BH₃⁷⁺ as a square, lowest π state: a two-sided bound from Temple's inequality, with the next level bounded by Sturmians

An electron moves around these fixed nuclei, with positions (x, y, z) in bohr:
  1: charge 5 at (0.02, 0.02, 0)
  2: charge 1 at (−0.98, 0.02, 0)
  3: charge 1 at (−0.98, −0.98, 0)
  4: charge 1 at (0.02, −0.98, 0)
E is the lowest level that is odd in z. In atomic units, without the constant repulsion between the nuclei, H = −∇²/2 + V, where V is the sum over the nuclei of −(charge)/(distance from the nucleus). The lowest such state is χ = z times a positive function, as it has no nodes beyond those that its symmetry forces. Since ∇²χ = 0, ∇²(χf) = χΔf, where Δf = ∇²f + 2∇χ·∇f/χ.
A variational calculation with many Gaussians gives E ≈ −5.468 (computed). It guides the search, but the proof does not rely on it. The task is to bound E from both sides, without a basis set. Proved bounds are rounded outwards at each step, and the window comes from the printed bounds.

Let E₁ be the next level among states that are odd in z, as the lowest one is. On these states (H − E)(H − E₁) ≥ 0, as no level lies between. For a trial state with mean ⟨H⟩ < E₁ and variance σ² = ⟨H²⟩ − ⟨H⟩², that gives
  ⟨H⟩ − σ²/(E₁ − ⟨H⟩) ≤ E ≤ ⟨H⟩ (Temple's inequality).
E₁ may be replaced by a proved lower bound that is still above ⟨H⟩, but not by a variational estimate, which is too high. So first bound E₁ from below.

Let T = (k² − ∇²)/2. By the Birman–Schwinger principle, H has as many levels below −k²/2 as −kT⁻¹V has eigenvalues above k. For one nucleus of charge Z, that operator's eigenvalues are Z/n, and its eigenfunctions are the Sturmians of shell n, which are hydrogen-like orbitals that all have the exponent k. Keep the shells n ≤ N on each nucleus, and raise its other eigenvalues to Z/(N + 1). In the inner product ⟨f|T|g⟩, that gives
  −kT⁻¹V ≤ C + F,
where the number C is the sum of Z/(N + 1) over the nuclei, and F is the sum of Z(1/n − 1/(N + 1)) times the projection on each shell that is kept. F has finite rank, so its eigenvalues are those of a small matrix of the Sturmians' overlaps. These are polynomials times exponentials, such as (1 + kR) exp(−kR) for two 1s Sturmians a distance R apart. If C plus F's second largest eigenvalue on these states is at most k, then E₁ ≥ −k²/2. Each step tries one more shell on each group of nuclei, up to N = 3, and keeps the best if it gains enough. Here are the smallest such k, rounded up, as shells are added, where N is listed for the groups of nuclei {1}, {2, 4} and {3}:
  N | size of the matrix | C | k | F's two largest eigenvalues | −k²/2, rounded down
  2, 2, 2 | 4 | 2.667 | 2.89 | 0.899, 0.215 | −4.18
  3, 2, 2 | 7 | 2.250 | 2.8 | 1.320, 0.544 | −3.92 (kept)
  2, 3, 2 | 10 | 2.500 | 2.81 | 1.008, 0.303 | −3.95
  2, 2, 3 | 7 | 2.583 | 2.87 | 0.928, 0.278 | −4.12
  3, 3, 2 | 13 | 2.083 | 2.71 | 1.436, 0.620 | −3.68 (kept)
  3, 2, 3 | 10 | 2.167 | 2.76 | 1.353, 0.588 | −3.81
  3, 3, 3 | 16 | 2.000 | 2.67 | 1.479, 0.663 | −3.57 (kept)
At k = 2.67, the condition was verified in interval arithmetic, which proves E₁ ≥ −3.57.

Terms that are alike share a coefficient, and are written as sums:
  Σ is over all the nuclei
  Σ_A is over nucleus 1
  Σ_B is over nuclei 2 and 4
  Σ_C is over nucleus 3
  Σ_K is over the pairs (1, 2) and (1, 4), 1.0 apart
  Σ_L is over the pairs (2, 3) and (4, 3), 1.0 apart
  Σ_M is over the pair (1, 3), 1.4 apart
  Σ_N is over the pair (2, 4), 1.4 apart
  Σ_U is over the triple (1, 2, 4)
Inside a sum, a, b and d are the electron's distances from the first, second and third nucleus. So |∇a| = 1 and Δa = 4/a, and c = ∇a·∇b is the cosine of the angle between the directions to the two nuclei. Also r² = x² + y² + z².

Now take ψ = χP, with P a combination of Slater-like functions, so that Hψ = χ(VP − ΔP/2). The variance is the mean square of Hψ/ψ − ⟨H⟩, the deviation of the local energy. The tables of regions show where that is large, but do not steer the search. Each round scans a fixed list of functions, with exponents and constants sized from the variational calculation, skipping any that are nearly combinations of those in use. Of the candidates that do not raise ⟨H⟩ too far, it keeps the one that gives the least σ². The others shown are sampled afterwards, favouring a low σ² or ⟨H⟩ but leaving out near-ties with the one kept. These rounds are only computed, and the last state is then treated rigorously.

Using the computed E, draw an exponent at random near 0.9√(−2E), and round it. Start with equal orbitals on all the nuclei, P = Σ(exp(−3a)).
Then ⟨H⟩ ≈ −4.43 and σ² ≈ 7.2. Temple's correction is about 7.2/0.86 ≈ 8.4.

Round 1. The variance comes from these regions:
  region | probability | share of σ² | mean deviation there
  within 0.3 of nucleus 1 | 1% | under 0.5% | −2.1
  within 0.3 of nucleus 2 or 4 | 1% | 31% | 12
  within 0.3 of nucleus 3 | 1% | 18% | 13
  in between | 71% | 47% | within ±0.05
  over 1 from every nucleus | 26% | 4% | −0.8
Some of the candidates have these Laplacians:
  f = Σ_K(b² exp(−3a)), Δf = Σ_K((10 − 12b²/a + 9b² − 12bc) exp(−3a)).
  f = exp(−3√(2 + r²)), Δf = (9r²/(2 + r²) + 3r²/((2 + r²)√(2 + r²)) − 15/√(2 + r²)) exp(−3√(2 + r²)).
  f = Σ_K(exp(−2.4a − 0.6b)), Δf = Σ_K((−9.6/a − 2.4/b + 0.36(17 + 8c)) exp(−2.4a − 0.6b)).
  f = Σ_M(exp(−3a)/(1 + b)), Δf = Σ_M((−12/(a(1 + b)) + 9/(1 + b) − 4/(b(1 + b)²) + 6c/(1 + b)² + 2/(1 + b)³) exp(−3a)).
With the coefficients that minimize σ² for each of the 90 candidates, the results include:
  function | its coefficient | ⟨H⟩ | σ²
  Σ_K(b² exp(−3a)) | 5.9 | −4.7956 | 1.81
  exp(−3√(2 + r²)) | 130 | −4.9925 | 1.75
  Σ_K(exp(−2.4a − 0.6b)) | 49 | −5.4617 | 0.0411
  Σ_M(exp(−3a)/(1 + b)) | 48 | −5.4046 | 0.679
Keep Σ_K(exp(−2.4a − 0.6b)). Rounded, P = Σ(exp(−3a)) + 50 Σ_K(exp(−2.4a − 0.6b)).
Then ⟨H⟩ ≈ −5.462 and σ² ≈ 0.041. Temple's correction is about 0.041/1.9 ≈ 0.022.

Round 2. The variance comes from these regions:
  region | probability | share of σ² | mean deviation there
  within 0.3 of nucleus 1 | 2% | 10% | −0.21
  within 0.3 of nucleus 2 or 4 | under 0.5% | 4% | 0.7
  within 0.3 of nucleus 3 | under 0.5% | 1% | 0.2
  in between | 72% | 72% | −0.02
  over 1 from every nucleus | 26% | 13% | 0.07
Some of the candidates have these Laplacians:
  f = Σ_B(exp(−3a)/(2 + a)), Δf = Σ_B((−12/(a(2 + a)) + 9/(2 + a) − 4/(a(2 + a)²) + 6/(2 + a)² + 2/(2 + a)³) exp(−3a)).
  f = Σ_A(a exp(−3a)), Δf = Σ_A((4/a − 18 + 9a) exp(−3a)).
  f = Σ_L(exp(−1.5a − 1.5b)), Δf = Σ_L((−6/a − 6/b + 4.5 + 4.5c) exp(−1.5a − 1.5b)).
  f = Σ_L(exp(−2a − 2b)), Δf = Σ_L((−8/a − 8/b + 8 + 8c) exp(−2a − 2b)).
  f = Σ_N((a² − b²) exp(−10a) + (b² − a²) exp(−10b)), Δf = Σ_N((−80a + 40b²/a + 100a² − 100b² + 40bc) exp(−10a) + (40a²/b − 80b − 100a² + 40ac + 100b²) exp(−10b)).
  f = Σ_M(exp(−1.5a − 1.5b)), Δf = Σ_M((−6/a − 6/b + 4.5 + 4.5c) exp(−1.5a − 1.5b)).
With the coefficients that minimize σ² for each of the 89 candidates, the results include:
  function | its coefficient | ⟨H⟩ | σ²
  Σ_B(exp(−3a)/(2 + a)) | −1.2 | −5.4623 | 0.0386
  Σ_A(a exp(−3a)) | −2.0 | −5.4623 | 0.0396
  Σ_L(exp(−1.5a − 1.5b)) | −11 | −5.4652 | 0.0264
  Σ_L(exp(−2a − 2b)) | −50 | −5.4640 | 0.0310
  Σ_N((a² − b²) exp(−10a) + (b² − a²) exp(−10b)) | 0.29 | −5.4622 | 0.0396
  Σ_M(exp(−1.5a − 1.5b)) | 26 | −5.4652 | 0.0275
Keep Σ_L(exp(−1.5a − 1.5b)). Rounded, P = Σ(exp(−3a)) − 130 Σ_K(exp(−2.4a − 0.6b)) − 10 Σ_L(exp(−1.5a − 1.5b)).
Then ⟨H⟩ ≈ −5.465 and σ² ≈ 0.027. Temple's correction is about 0.027/1.9 ≈ 0.014.

Round 3. The variance comes from these regions:
  region | probability | share of σ² | mean deviation there
  within 0.3 of nucleus 1 | 2% | 21% | −0.3
  within 0.3 of nucleus 2 or 4 | under 0.5% | 1% | −0.15
  over 1 from every nucleus | 26% | 17% | 0.08
  elsewhere | 72% | 61% | −0.02
Some of the candidates have these Laplacians:
  f = Σ_A(a³ exp(−3a)), Δf = Σ_A((18a − 30a² + 9a³) exp(−3a)).
  f = Σ_B(exp(−10a)), Δf = Σ_B((100 − 40/a) exp(−10a)).
  f = Σ_L(exp(−1.5a − 1.5b)/(a + b)), Δf = Σ_L((−6/(a(a + b)) − 6/(b(a + b)) + 4.5(1 + c)/(a + b) − 4/(a(a + b)²) − 4/(b(a + b)²) + 6(1 + c)/(a + b)² + 4(1 + c)/(a + b)³) exp(−1.5a − 1.5b)).
  f = Σ_M((a² − b²) exp(−4a)), Δf = Σ_M((−32a + 16b²/a + 16a² − 16b² + 16bc) exp(−4a)).
  f = Σ_K(a² exp(−3b)), Δf = Σ_K((10 − 12a²/b + 9a² − 12ac) exp(−3b)).
  f = Σ_B(a² exp(−3a)), Δf = Σ_B((10 − 24a + 9a²) exp(−3a)).
With the coefficients that minimize σ² for each of the 88 candidates, the results include:
  function | its coefficient | ⟨H⟩ | σ²
  Σ_A(a³ exp(−3a)) | 2.5 | −5.4665 | 0.0236
  Σ_B(exp(−10a)) | no gain (meaning under about 1%)
  Σ_L(exp(−1.5a − 1.5b)/(a + b)) | no gain
  Σ_M((a² − b²) exp(−4a)) | 3.1 | −5.4652 | 0.0173
  Σ_K(a² exp(−3b)) | no gain
  Σ_B(a² exp(−3a)) | 1.4 | −5.4659 | 0.0251
Keep Σ_M((a² − b²) exp(−4a)). Rounded, P = Σ(exp(−3a)) − 90 Σ_K(exp(−2.4a − 0.6b)) − 9 Σ_L(exp(−1.5a − 1.5b)) + 3 Σ_M((a² − b²) exp(−4a)).
Then ⟨H⟩ ≈ −5.4653 and σ² ≈ 0.017. Temple's correction is about 0.017/1.9 ≈ 0.0089.

Round 4. The variance comes from these regions:
  region | probability | share of σ² | mean deviation there
  within 0.3 of nucleus 1 | 2% | 3% | 0.01
  within 0.3 of nucleus 2 or 4 | under 0.5% | 1% | −0.19
  within 0.3 of nucleus 3 | under 0.5% | 1% | 0.7
  in between | 72% | 70% | −0.02
  over 1 from every nucleus | 26% | 25% | 0.06
Some of the candidates have these Laplacians:
  f = Σ_L(exp(−3b)/(2 + a)), Δf = Σ_L((−12/(b(2 + a)) + 9/(2 + a) − 4/(a(2 + a)²) + 6c/(2 + a)² + 2/(2 + a)³) exp(−3b)).
  f = Σ_L((a² − b²) exp(−4a)), Δf = Σ_L((−32a + 16b²/a + 16a² − 16b² + 16bc) exp(−4a)).
  f = Σ_K(exp(−5a − 5b)), Δf = Σ_K((−20/a − 20/b + 50 + 50c) exp(−5a − 5b)).
  f = Σ_N(exp(−1.5a − 1.5b)/(a + b)), Δf = Σ_N((−6/(a(a + b)) − 6/(b(a + b)) + 4.5(1 + c)/(a + b) − 4/(a(a + b)²) − 4/(b(a + b)²) + 6(1 + c)/(a + b)² + 4(1 + c)/(a + b)³) exp(−1.5a − 1.5b)).
  f = Σ_N(exp(−1.5a − 1.5b)), Δf = Σ_N((−6/a − 6/b + 4.5 + 4.5c) exp(−1.5a − 1.5b)).
  f = Σ_K((a + b) exp(−1.5a − 1.5b)), Δf = Σ_K((4/a + 4/b − 18 − 6a/b − 6b/a + 4.5a + 4.5b − 6c + 4.5ac + 4.5bc) exp(−1.5a − 1.5b)).
With the coefficients that minimize σ² for each of the 86 candidates, the results include:
  function | its coefficient | ⟨H⟩ | σ²
  Σ_L(exp(−3b)/(2 + a)) | 2.3 | −5.4654 | 0.0162
  Σ_L((a² − b²) exp(−4a)) | 0.47 | −5.4654 | 0.0164
  Σ_K(exp(−5a − 5b)) | 110 | −5.4651 | 0.0157
  Σ_N(exp(−1.5a − 1.5b)/(a + b)) | −11 | −5.4662 | 0.0131
  Σ_N(exp(−1.5a − 1.5b)) | −12 | −5.4663 | 0.0112
  Σ_K((a + b) exp(−1.5a − 1.5b)) | no gain
  Σ_K(b² exp(−3a)) | 0.96 | −5.4664 | 0.0155
Keep Σ_N(exp(−1.5a − 1.5b)). Rounded, P = Σ(exp(−3a)) − 60 Σ_K(exp(−2.4a − 0.6b)) − 4.5 Σ_L(exp(−1.5a − 1.5b)) + 3 Σ_M((a² − b²) exp(−4a)) − 10 Σ_N(exp(−1.5a − 1.5b)).
Then ⟨H⟩ ≈ −5.4662 and σ² ≈ 0.011. Temple's correction is about 0.011/1.9 ≈ 0.0058.

Round 5. The variance comes from these regions:
  region | probability | share of σ² | mean deviation there
  within 0.3 of nucleus 1 | 2% | 1% | 0.03
  within 0.3 of nucleus 2 or 4 | under 0.5% | 2% | 0.04
  within 0.3 of nucleus 3 | under 0.5% | 4% | −1.1
  in between | 72% | 62% | −0.02
  over 1 from every nucleus | 26% | 31% | 0.07
Some of the candidates have these Laplacians:
  f = Σ_K((a² − b²) exp(−10a)), Δf = Σ_K((−80a + 40b²/a + 100a² − 100b² + 40bc) exp(−10a)).
  f = Σ_L(a exp(−3b)), Δf = Σ_L((4/a − 12a/b + 9a − 6c) exp(−3b)).
With the coefficients that minimize σ² for each of the 85 candidates, the results include:
  function | its coefficient | ⟨H⟩ | σ²
  Σ_A(a³ exp(−3a)) | 1.4 | −5.4674 | 0.00844
  Σ_K((a² − b²) exp(−10a)) | no gain
  Σ_L(a exp(−3b)) | −0.20 | −5.4663 | 0.0110
  Σ_M(exp(−1.5a − 1.5b)) | −190 | −5.4667 | 0.00736
Keep Σ_M(exp(−1.5a − 1.5b)). Rounded, P = Σ(exp(−3a)) − 600 Σ_K(exp(−2.4a − 0.6b)) + 9 Σ_L(exp(−1.5a − 1.5b)) + 40 Σ_M((a² − b²) exp(−4a)) − 120 Σ_N(exp(−1.5a − 1.5b)) − 200 Σ_M(exp(−1.5a − 1.5b)).
Then ⟨H⟩ ≈ −5.4667 and σ² ≈ 0.0076. Temple's correction is about 0.0076/1.9 ≈ 0.0040.

Round 6. The variance comes from these regions:
  region | probability | share of σ² | mean deviation there
  within 0.3 of nucleus 1 | 2% | 2% | within ±0.005
  within 0.3 of nucleus 2 or 4 | under 0.5% | 1% | 0.04
  within 0.3 of nucleus 3 | under 0.5% | 1% | 0.42
  in between | 72% | 55% | −0.03
  over 1 from every nucleus | 26% | 41% | 0.07
Some of the candidates have these Laplacians:
  f = Σ_A(exp(−3a)/(1 + a)), Δf = Σ_A((−12/(a(1 + a)) + 9/(1 + a) − 4/(a(1 + a)²) + 6/(1 + a)² + 2/(1 + a)³) exp(−3a)).
  f = Σ_M(exp(−5a − 5b)), Δf = Σ_M((−20/a − 20/b + 50 + 50c) exp(−5a − 5b)).
  f = Σ_C(a exp(−10a)), Δf = Σ_C((4/a − 60 + 100a) exp(−10a)).
With the coefficients that minimize σ² for each of the 84 candidates, the results include:
  function | its coefficient | ⟨H⟩ | σ²
  Σ_A(exp(−3a)/(1 + a)) | no gain
  Σ_U(abd exp(−a − b − d)) | 8.1 | −5.46774 | 0.00467
  Σ_A(a³ exp(−3a)) | 12 | −5.46787 | 0.00432
  Σ_M(exp(−5a − 5b)) | 4400 | −5.46673 | 0.00722
  Σ_C(a exp(−10a)) | no gain
Keep Σ_A(a³ exp(−3a)). Rounded, P = Σ(exp(−3a)) − 500 Σ_K(exp(−2.4a − 0.6b)) + 6 Σ_L(exp(−1.5a − 1.5b)) + 30 Σ_M((a² − b²) exp(−4a)) − 90 Σ_N(exp(−1.5a − 1.5b)) − 150 Σ_M(exp(−1.5a − 1.5b)) + 12 Σ_A(a³ exp(−3a)).
Then ⟨H⟩ ≈ −5.4678 and σ² ≈ 0.0044. Temple's correction is about 0.0044/1.9 ≈ 0.0023.
One more round still finds a gain, but only six rounds were planned, so stop here.

For the last state kept, integration with interval arithmetic on boxes, with separate bounds at the nuclei and far away, gives −5.46801 ≤ ⟨H⟩ ≤ −5.46762 and σ² ≤ 0.00448. Temple's correction is at most 0.00448/1.89 ≤ 0.00238, which proves −5.47039 ≤ E ≤ −5.46762, a window of 0.0028.